Lowest level of an undecomino with free and hard walls

· · · A ·
· B C D E
F G H · ·
· I J K ·

In the union of these 11 unit squares, a particle has the energy ∫|∇ψ|² + ∮αψ², so that ∂ψ/∂n + αψ = 0 on the boundary. Here α = ∞ (hard, ψ = 0) along the left of F, the bottom of F and the top of BC; and α = 0 (free, or Neumann) on every other wall. Bound the lowest eigenvalue λ, in the continuum. Which shared edges matter most to the lower bound?

Bounds are rounded outwards (lower ones down, upper ones up). Gaps and losses come from the printed bounds.

Along a straight run of squares, the energy per unit probability is at least the lowest level of an interval with the same length and end coefficients.

direction | runs | length | α at the ends | level ≥
along x | A | 1 | 0, 0 | 0
along x | BCDE | 4 | 0, 0 | 0
along x | FGH | 3 | 0, ∞ | 0.274
along x | IJK | 3 | 0, 0 | 0
along y | AD | 2 | 0, 0 | 0
along y | BGI, CHJ | 3 | 0, ∞ | 0.274
along y | E, K | 1 | 0, 0 | 0
along y | F | 1 | 0, ∞ | 2.467

No square's two runs are cheaper than A's, so slicing gives only λ ≥ 0.

From above, try a piecewise bilinear ψ with these corner values:

 ·  ·  ·  3  2  ·
 ·  0  0  0  4  5
 0  2  4  5  4  5
 0  0  8 12 17  ·
 ·  7  9 15 17  ·

Summed over A to K, ∫|∇ψ|² = (40 + 64 + 124 + 76 + 6 + 16 + 192 + 228 + 282 + 178 + 96)/6 = 217 and ∫ψ² = (196 + 112 + 244 + 412 + 732 + 16 + 528 + 2004 + 1428 + 4444 + 8418)/36 = 3089/6. So λ ≤ 1302/3089 ≤ 0.4215.

Hersch's method gives each shared edge its own number p, and adds p∫ψ² over that edge to the energy on one side and −p∫ψ² on the other, which changes nothing in total. Each square then separates into intervals with these Robin coefficients at their ends (α at walls), and λ is at least the lowest square's level. The table gives each interval's two coefficients and its ground state, with rounded constants and coordinates measured within the square, and adds up the exact levels, each rounded down.

square | x ends: ground state | y ends: ground state | level ≥
A | (0, 0): 1 | (0.24, 0): cos(0.471(1−y)) | 0.221
B | (0, −0.5): cosh(0.772x) | (−0.71, ∞): sin(0.906(1−y)) | −0.596 + 0.821 = 0.225
C | (0.5, −1.16): cosh(1.25x + 0.43) | (−0.32, ∞): sin(1.34(1−y)) | −1.551 + 1.783 = 0.232
D | (1.16, −0.24): sin(0.698x + 0.54) | (0, −0.24): cosh(0.510y) | 0.487 − 0.261 = 0.226
E | (0.24, 0): cos(0.471(1−x)) | (0, 0): 1 | 0.221
F | (∞, −1.65): sinh(1.49x) | (∞, 0): sin(πy/2) | −2.223 + 2.467 = 0.244
G | (1.65, −0.37): sin(0.682x + 0.39) | (−0.56, 0.71): sinh(0.486(1−y) + 0.84) | 0.464 − 0.236 = 0.228
H | (0.37, 0): cos(0.573(1−x)) | (−0.32, 0.32): exp(−0.32y) | 0.328 − 0.103 = 0.225
I | (0, −0.23): cosh(0.499x) | (0, 0.56): cos(0.685y) | −0.249 + 0.469 = 0.220
J | (0.23, −0.24): cosh(0.256x + 1.5) | (0, 0.32): cos(0.537y) | −0.066 + 0.288 = 0.222
K | (0.24, 0): cos(0.471(1−x)) | (0, 0): 1 | 0.221

Hence λ ≥ 0.220, set by I. Subdividing tightens this. Each row below uses the optimal p on its grid for the lower bound, and Rayleigh–Ritz with piecewise biquadratic functions for the upper one. Graded parts grow as 1:3:5:… from both ends.

parts per side | numbers p | functions | lower | upper | gap/upper | time
1 | 12 | 55 | 0.223 | 0.357 | 38% | 5 ms
2 equal | 68 | 199 | 0.256 | 0.341 | 25% | 10 ms
4 graded | 312 | 751 | 0.288 | 0.326 | 12% | 40 ms
8 graded | 1328 | 2911 | 0.303 | 0.320 | 5.3% | 0.1 s
16 graded | 5472 | 11455 | 0.3102 | 0.3167 | 2.1% | 0.5 s

The undivided squares give 0.2234 with optimal p. Here one edge at a time is held at p = 0, a plain Neumann cut, and the others are re-optimized.

edge | size of its best p | λ ≥ | loss
A–D or D–E or J–K | 0.24 | 0 | 0.2234
C–D | 1.16 | 0 | 0.2234
G–I | 0.56 | 0.1731 | 0.0503
F–G | 1.66 | 0.1746 | 0.0488
H–J | 0.32 | 0.1842 | 0.0392
C–H | 0.32 | 0.1949 | 0.0285
I–J | 0.23 | 0.2087 | 0.0147
B–G | 0.71 | 0.2110 | 0.0124
G–H | 0.37 | 0.2127 | 0.0107
B–C | 0.50 | 0.2212 | 0.0022

The largest p, 1.66 at F–G, isn't the most needed: its two squares hold 3.8% of the best trial state, and those of A–D hold 11%.